Contact forces on a line: energy bounds for AAABBB with masses 1 : 1

Particles on a continuous line, at zero total momentum, have H = Σpᵢ²/2mᵢ − Σgᵢⱼ δ(xᵢ − xⱼ), with ħ = 1, masses m_A = 1 and m_B = 1, and couplings g_AA = 3, g_AB = 1 and g_BB = 3. Like particles are bosons. Bound the bottom E of the spectrum of AAABBB, and test its stability.

Bounds given as decimals are rounded outwards (lower ones down, upper ones up), and decimal values of ε down. Percentages come from the printed numbers.

Pairs. If the kinetic energy is shared out as Σaᵢⱼpᵢⱼ², with pᵢⱼ conjugate to xᵢ − xⱼ, each attractive pair contributes at least −g²/4a. With μ the reduced mass, the naive a = 1/(10μ) drops the pairs' overall motion, and Hall and Post's a = (mᵢ + mⱼ)/(2μΣm) does not. Their optimized version also mixes spectators' momenta into each pᵢⱼ (particles are numbered alphabetically). Percentages are gaps to the best upper bound, relative to its size.
The attractive pairs AA, AB and BB get a = (1/5, 1/5, 1/5) and E ≥ 3 × (−45/4) + 9 × (−5/4) + 3 × (−45/4) = −315/4 (164%), or a = (1/3, 1/3, 1/3) and E ≥ 3 × (−27/4) + 9 × (−3/4) + 3 × (−27/4) = −189/4 (58%). With p₁₂ = (p₁ − p₂)/2, p₁₄ = (p₁ − p₄)/2 + (1/12)(p₂ + p₃) − (1/12)(p₅ + p₆) and p₄₅ = (p₄ − p₅)/2, the shares can be a = (0.5364, 0.1875, 0.5364), rounded down, and E ≥ −37.17 (24%).

Orderings. Cut space into the orderings of the particles, and split each contact's g into shares y and y′ for the two orderings that meet there. In one ordering, give the particles numbers u that step up by y from left to right. Completing the squares |∂ᵢΨ + 2mᵢuᵢΨ|², with Σmu shifted to 0, absorbs those shares and leaves the energy ε = −2[Σmu² − (Σmu)²/Σm], so E ≥ min ε. One choice is y = g/2. Another is Barta's, 2mᵢuᵢ = −∂ᵢ ln ψ for ψ = exp(−Σκᵢⱼ|xᵢ − xⱼ|) with κ = μg, and then ε is ψ's local energy. Mirror images are counted together.
Here κ = 3/2 (AA), 1/2 (AB) and 3/2 (BB).
ordering | ε for y = g/2 | 2mu from ψ | its ε
AAABBB | −219/4 | −9/2, −3/2, 3/2, −3/2, 3/2, 9/2 | −99/4
AABABB | −91/4 | −9/2, −3/2, −5/2, 5/2, 3/2, 9/2 | −115/4
AABBAB | −353/12 | −9/2, −3/2, −5/2, 1/2, 7/2, 9/2 | −123/4
AABBBA | −545/12 | −9/2, −3/2, −5/2, 1/2, 7/2, 9/2 | −123/4
ABAABB | −353/12 | −9/2, −7/2, −1/2, 5/2, 3/2, 9/2 | −123/4
ABABAB | −35/4 | −9/2, −7/2, −1/2, 1/2, 7/2, 9/2 | −131/4
ABABBA | −233/12 | −9/2, −7/2, −1/2, 1/2, 7/2, 9/2 | −131/4
ABBAAB | −131/4 | −9/2, −7/2, −1/2, 1/2, 7/2, 9/2 | −131/4
BAAABB | −545/12 | −9/2, −7/2, −1/2, 5/2, 3/2, 9/2 | −123/4
BAABAB | −233/12 | −9/2, −7/2, −1/2, 1/2, 7/2, 9/2 | −131/4
Halving is limited by AAABBB, where u = (0, 3/2, 3, 7/2, 5, 13/2) and E ≥ −2[363/4 − (39/2)²/6] = −219/4 (83%). Barta's choice is limited by ABABAB, and gives E ≥ −131/4 (9.6%).

Best shares. Maximizing min ε, with y + y′ ≥ g at each contact, is a convex problem, whose solution is rounded here. The last column compares its multipliers with the orderings' probabilities in the best one-term trial state, each rounded so that they add up to 1.
ordering | y | ε | probability
AAABBB | 1.5, 1.5, −1.002, 1.5, 1.5 | −29.98 | 0.159 / 0.186
AABABB | 1.5, −0.113, 2.002, −0.113, 1.5 | −29.98 | 0.111 / 0.118
AABBAB | 1.5, −0.243, 1.5, 1.113, 0.733 | −29.98 | 0.096 / 0.096
AABBBA | 1.5, −0.397, 1.5, 1.5, 0.267 | −29.98 | 0.104 / 0.096
ABAABB | 0.733, 1.113, 1.5, −0.243, 1.5 | −29.98 | 0.096 / 0.096
ABABAB | 0.622, 1.243, 0.681, 1.243, 0.622 | −29.96 | 0.080 / 0.078
ABABBA | 0.488, 1.397, 0.5, 1.5, 0.378 | −29.98 | 0.083 / 0.078
ABBAAB | 0.512, 1.5, 0.319, 1.5, 0.512 | −29.98 | 0.083 / 0.078
BAAABB | 0.267, 1.5, 1.5, −0.397, 1.5 | −29.98 | 0.104 / 0.096
BAABAB | 0.378, 1.5, 0.5, 1.397, 0.488 | −29.98 | 0.084 / 0.078
So E ≥ −29.98, and with six decimals in y, E ≥ −29.974 (0.30%, 0.08 s).

Upper bounds. The state exp(−Σ c × gap between neighbours) is continuous if each rate c depends only on the two groups that the gap separates, and an ordering then has weight Π1/c, as does its mirror image.
Barta's ψ has c = 9/2 (A|AABBB), 9/2 (B|AAABB), 6 (AA|ABBB), 8 (AB|AABB), 6 (BB|AAAB), 9/2 (AAA|BBB) and 17/2 (AAB|ABB), and the weighted mean of its ε gives E ≤ −29.66. Rates (4.6, 4.6, 6.4, 7.9, 6.4, 5.4, 8.5) give −29.839, and a sum of six such terms gives −29.883 (3.3 s).

Result. The same method bounds the fragments, whose energies are the break-up thresholds. For the whole cluster, −29.974 ≤ E ≤ −29.883. The thresholds obey E(BBB) + E(AAA) ≥ −18.000, E(AAABB) ≥ −17.476, E(AABBB) ≥ −17.476 and E(AAAB) + E(BB) ≥ −13.410, and the rest are no lower than the last, so AAABBB is stable by at least 11.